Casimir inequalities for a spin-½ Heisenberg strip with three sites, one square and three pentagons per cell

Each cell n ∈ ℤ has spins aₙ, bₙ and cₙ of length ½ (ħ = 1), and

H = Σₙ [aₙ·cₙ + cₙ·bₙ₊₁ + aₙ·aₙ₊₁ + bₙ·bₙ₊₁ + bₙ·aₙ₊₁].

Bound the ground-state energy per cell, e, in exact rationals by adding angular momenta.

Bounds and percentage ranges are rounded outwards (lower ends down, upper ends up), but a fraction's decimal after ≈ is rounded to the nearest. The gap and percentages come from the printed bounds.

Averaged over n, let x = ⟨aₙ·cₙ + cₙ·bₙ₊₁⟩/2, y = ⟨aₙ·aₙ₊₁ + bₙ·bₙ₊₁⟩/2 and z = ⟨bₙ·aₙ₊₁⟩, so that e = 2x + 2y + z. A block here is two groups of spins, with one coupling inside each and one between them. The pairs in a group of total length A add up to [A(A + 1) − Σs(s + 1)]/2, and groups of lengths A ≥ B have a scalar product in [−B(A + 1), AB]. A block's lowest level, averaged over its images under the lattice's symmetries, is a linear inequality on the means, and a linear program combines these.

Single bonds give x ≥ −3/4, y ≥ −3/4 and z ≥ −3/4, so e ≥ −3/2 − 3/2 − 3/4 = −15/4 = −3.75.

Blocks of three spins:
- c₁·(a₁ + b₂) ≥ −½×(1 + 1), so x ≥ −1/2 (the last optimum had −3/4).
- a₂·(a₁ + a₃) ≥ −½×(1 + 1), so y ≥ −1/2 (was −3/4).
- a₂·(a₁ + b₁) ≥ −½×(1 + 1), so y + z ≥ −1 (was −3/2).
Then e = 2x + y + (y + z) ≥ −1 − 1/2 − 1 = −5/2 = −2.5. An optimal point is x = −1/2, y = −1/2, z = −1/2.

Blocks of four spins:
- a₂·(a₁ + c₂ + a₃) ≥ −½×(3/2 + 1), so x + 2y ≥ −5/4 (was −3/2).
- a₂·(a₁ + b₁ + c₂) ≥ −½×(3/2 + 1), so x + y + z ≥ −5/4 (was −3/2).
Then e = (1/2)x + (1/2)(x + 2y) + (x + y + z) ≥ −1/4 − 5/8 − 5/4 = −17/8 = −2.125. An optimal point is x = −1/2, y = −3/8, z = −3/8.

Blocks of five spins:
- a₂·(a₁ + b₁ + c₂ + a₃) ≥ −½×(2 + 1), so x + 2y + z ≥ −3/2 (was −13/8).
Then e = x + (x + 2y + z) ≥ −1/2 − 3/2 = −2. An optimal point is x = −1/2, y = −3/8, z = −1/4. Such blocks of six gain nothing in x, y and z alone.

Bring in the uncoupled p = ⟨aₙ·bₙ⟩, q = ⟨bₙ·cₙ + cₙ·aₙ₊₁⟩/2 and r = ⟨aₙ·bₙ₊₁⟩, which must cancel in the end:
- (a₁ + b₁ + c₁ + a₂ + b₂)² ≥ 3/4 (spin ½ or more) puts its ten pairs' sum at or above (3/4 − 5×3/4)/2, so 2x + 2y + z + 2p + 2q + r ≥ −3/2.
- (a₁ + c₁ + b₂)² ≥ 3/4 (spin ½ or more) puts its three pairs' sum at or above (3/4 − 3×3/4)/2, so 2x + r ≥ −3/4.
- With b₁ + b₂ of length 0 or 1, −2 a₁·(b₁ + b₂) + b₁·b₂ is at least 0 − 3/4 = −3/4 or −1 + 1/4 = −3/4, so y − 2p − 2r ≥ −3/4.
- With b₁ + a₂ of length 0 or 1, −2 c₁·(b₁ + a₂) + b₁·a₂ is at least 0 − 3/4 = −3/4 or −1 + 1/4 = −3/4, so z − 4q ≥ −3/4.
Then e = (2/5)(x + 2y + z) + (2/5)(2x + 2y + z + 2p + 2q + r) + (2/5)(2x + r) + (2/5)(y − 2p − 2r) + (1/5)(z − 4q) ≥ −3/5 − 3/5 − 3/10 − 3/10 − 3/20 = −39/20 = −1.95. An optimal point is x = −9/20, y = −1/4, z = −11/20, p = 1/10, q = 1/20, r = 3/20.

All two-group blocks of up to six among seven consecutive spins (ordered a₁, b₁, c₁, a₂, …), with 12 unknowns, give e ≥ −1.7872 from 10 inequalities, a separate certificate that is not printed. The uncoupled p, q and r were picked with hindsight, by trying subsets of the means in this program's certificate.

From above, take products of blocks in which two groups at full length are coupled to their least total spin. The projection theorem gives the moments, and a bond between blocks has their product. Periods of 1, 2 and 3 cells were searched.
- Single spins, repeated every two cells: point a₁, b₂, c₂ up and b₁, c₁, a₂ down. Then x = −1/4, y = −1/4 and z = 1/4, so e ≤ −3/4 = −0.75.
- Pairs, repeated every two cells: couple a₁ with c₁ to a singlet, so that ⟨a₁·c₁⟩ = −3/4; likewise b₁ with b₂; likewise a₂ with c₂. Then x = (−2×3/4 + 2×0)/4 = −3/8, y = (3×0 − 3/4)/4 = −3/16 and z = 0, so e ≤ −9/8 = −1.125.
- Up to five spins, repeated every three cells: couple a₁ with c₁ to a singlet, so that ⟨a₁·c₁⟩ = −3/4; likewise c₂ with b₃; couple a₂ + b₂ + c₃ (spin 3/2) with b₁ + a₃ (spin 1) to total spin ½, pointing up, so that, for example, ⟨b₁·a₂⟩ = −5/12, ⟨aᶻ₂⟩ = 5/18 and ⟨bᶻ₁⟩ = −1/6. Then x = (−2×3/4 + 2×0 − 5/12 − 5/108)/6 = −53/162, y = (4×0 − 2×5/12)/6 = −5/36 and z = (−2×5/12 + 0)/3 = −5/18, so e ≤ −98/81 ≈ −1.2099.

Numerically, locally translation-invariant density matrices on 11 spins certify e ≥ −1.608 (0.9 s for the best cluster tried), and a matrix-product state of bond dimension 32 certifies e ≤ −1.544 (2 s). The gap between the rational bounds −1.7872 (from all two-group blocks) and −98/81 is 0.577, about 37% of |e| ≈ 1.544. By the numerical bounds, the rational lower bound's own error is 31 to 43% of that gap.

The matrix-product state has x = −0.392, y = −0.249, z = −0.262, p = 0.034, q = 0.071 and r = 0.114 (uncertified). Its excess over −39/20 is the sum of each inequality's slack times its multiplier:

inequality | slack | multiplier | product
x + 2y + z ≥ −3/2 | 0.348 | 2/5 | 0.139
2x + 2y + z + 2p + 2q + r ≥ −3/2 | 0.280 | 2/5 | 0.112
2x + r ≥ −3/4 | 0.080 | 2/5 | 0.032
y − 2p − 2r ≥ −3/4 | 0.205 | 2/5 | 0.082
z − 4q ≥ −3/4 | 0.204 | 1/5 | 0.041

These products, from the rounded means, add up to 0.406.

With coupling J on the z bonds, e = 2x + 2y + Jz. Leaving out the uncoupled pairs, the inequalities above give:

J | optimal x, y, z | e ≥
0 to 1 | −1/2, −3/8, −1/4 | −7/4 − (1/4)J
1 to 2 | −1/2, −1/4, −1/2 | −3/2 − (1/2)J
2 to 4 | −1/4, −1/4, −3/4 | −1 − (3/4)J